A particle in a floor plan of 15 rectangles

· · A · · ·
· · B C D E
· F G H I ·
J K · L · ·
M N · · · ·
O · · · · ·

The columns are 1, 2, 2, 4, 1 and 2 wide, and the rows, from the top, 2, 1, 1, 1, 4 and 3 high. Bound the lowest eigenvalue λ of the continuum −∇² in the lettered region, with ψ = 0 on its walls. Is the five-point finite-difference eigenvalue a bound here?

Bounds are rounded outwards (lower ones down, upper ones up). Gaps and percentages come from the printed bounds.

Enlarging the region lowers λ, so the enclosing 12×12 box gives λ ≥ π²(1/144 + 1/144) ≥ 0.1370. Rounding it into a disc of the same area 44 also lowers it (Faber–Krahn), so λ ≥ 2.4048²π/44 ≥ 0.4129. Along a wall-to-wall chord of length ℓ, the kinetic energy is at least π²/ℓ² per unit probability. Summed over the axis-parallel chords through a point, 1/ℓ² is 1/81 + 1/36 = 13/324 in F; 1/81 + 1/16 = 97/1296 in B and G; 1/81 + 1/9 = 10/81 in C and H; 1/64 + 1/9 = 73/576 in J and M; 1/36 + 1/9 = 5/36 in K and N; 1/16 + 1/9 = 25/144 in L; and no less in A, D, E, I and O. So λ ≥ 13π²/324 ≥ 0.3960.

The inscribed 3×5 rectangle JKMN gives λ ≤ 34π²/225 ≤ 1.492. A better trial state mixes the normalized ground states of two rectangles, each extended by zero: u₁ on JKMN (3×5, level 1.492) and u₂ on FKN (2×6, level 2.742). Where they overlap, (∫uᵢuⱼ, ∫∇uᵢ·∇uⱼ) is (0.770, 1.06) for u₁u₂. These are rounded to the safe side, and ψ = 50u₁ + 3u₂ has ∫ψ² ≥ 2740 and ∫|∇ψ|² ≤ 4072.678, so λ ≤ 1.487.

Hersch's method gives each shared edge its own number p, and adds p∫ψ² over that edge to the energy on one side and −p∫ψ² on the other, which changes nothing in total. Each rectangle then separates into intervals with these Robin coefficients at their ends (∞ at walls), and λ is at least the lowest rectangle's level. The table gives each interval's two coefficients and its ground state, with rounded constants and coordinates measured within the rectangle, and adds up the exact levels, each rounded down.

rectangle | x ends: ground state | y ends: ground state | level ≥
A | (∞, ∞): sin(πx/2) | (−1.06, ∞): sinh(1.03(2−y)) | 2.467 − 1.052 = 1.415
B | (∞, 0.14): sin(0.866x) | (−0.09, 1.06): cos(0.808y + 0.11) | 0.749 + 0.653 = 1.402
C | (−0.14, 0.71): sin(0.156(4−x) + 0.22) | (−0.49, ∞): sin(1.18(1−y)) | 0.024 + 1.382 = 1.406
D | (−0.71, 2.91): sin(0.278(1−x) + 0.095) | (−0.51, ∞): sin(1.15(1−y)) | 0.077 + 1.333 = 1.410
E | (−2.91, ∞): sinh(2.91(2−x)) | (∞, ∞): sin(πy) | −8.468 + 9.869 = 1.401
F | (∞, 0.94): sin(1.13x) | (−0.96, ∞): sin(0.345(1−y)) | 1.281 + 0.119 = 1.400
G | (−0.94, −0.85): cosh(1.12(2−x) − 1.0) | (∞, 0.09): sin(1.63y) | −1.245 + 2.644 = 1.399
H | (0.85, 1.58): sin(0.556(4−x) + 0.34) | (0.72, 0.49): cos(1.04y − 0.60) | 0.309 + 1.088 = 1.397
I | (−1.58, ∞): sinh(1.40(1−x)) | (∞, 0.51): sin(1.84y) | −1.956 + 3.389 = 1.433
J | (∞, −1.03): sinh(0.301x) | (−0.44, ∞): sin(1.23(1−y)) | −0.091 + 1.503 = 1.412
K | (1.03, ∞): sin(1.15(2−x)) | (−0.44, 0.96): sin(0.288(1−y) + 0.29) | 1.323 + 0.083 = 1.406
L | (∞, ∞): sin(πx/4) | (∞, −0.72): sin(0.891y) | 0.616 + 0.794 = 1.410
M | (∞, −0.59): sin(1.06x) | (2.91, 0.44): sin(0.523y + 0.18) | 1.133 + 0.273 = 1.406
N | (0.59, ∞): sin(1.04(2−x)) | (∞, 0.44): sin(0.559y) | 1.087 + 0.312 = 1.399
O | (∞, ∞): sin(πx) | (∞, −2.91): sinh(2.91y) | 9.869 − 8.469 = 1.400

Hence λ ≥ 1.397, set by H. Subdividing tightens this. Each row below uses the optimal p on its grid for the lower bound, and Rayleigh–Ritz with piecewise biquadratic functions for the upper one. Graded parts grow as 1:3:5:… from both ends.

parts per side | numbers p | functions | lower | upper | gap/upper | time
1 | 17 | 35 | 1.402 | 1.452 | 3.4% | 6 ms
2 equal | 94 | 189 | 1.419 | 1.437 | 1.3% | 20 ms
4 equal | 428 | 857 | 1.4260 | 1.4340 | 0.56% | 40 ms
8 equal | 1816 | 3633 | 1.4295 | 1.4333 | 0.27% | 0.1 s
8 graded | 1816 | 3633 | 1.4311 | 1.4329 | 0.13% | 0.2 s
16 graded | 7472 | 14945 | 1.43227 | 1.43276 | 0.034% | 0.9 s

The certificate's 1.397 closes 96% of the gap between Faber–Krahn's 0.4129 and the upper bound 1.43276.

On a box, the five-point Laplacian always underestimates λ. On this region it gives, in floating point:

spacing | inner points | eigenvalue | verdict
1/2 | 127 | 1.41736 | too low
1/3 | 322 | 1.42793 | too low
1/4 | 605 | 1.43105 | too low
1/6 | 1435 | 1.43278 | too high
1/8 | 2617 | 1.43315 | too high
1/12 | 6037 | 1.43323 | too high
1/16 | 10865 | 1.43317 | too high

It errs on both sides, so it is no bound of either kind.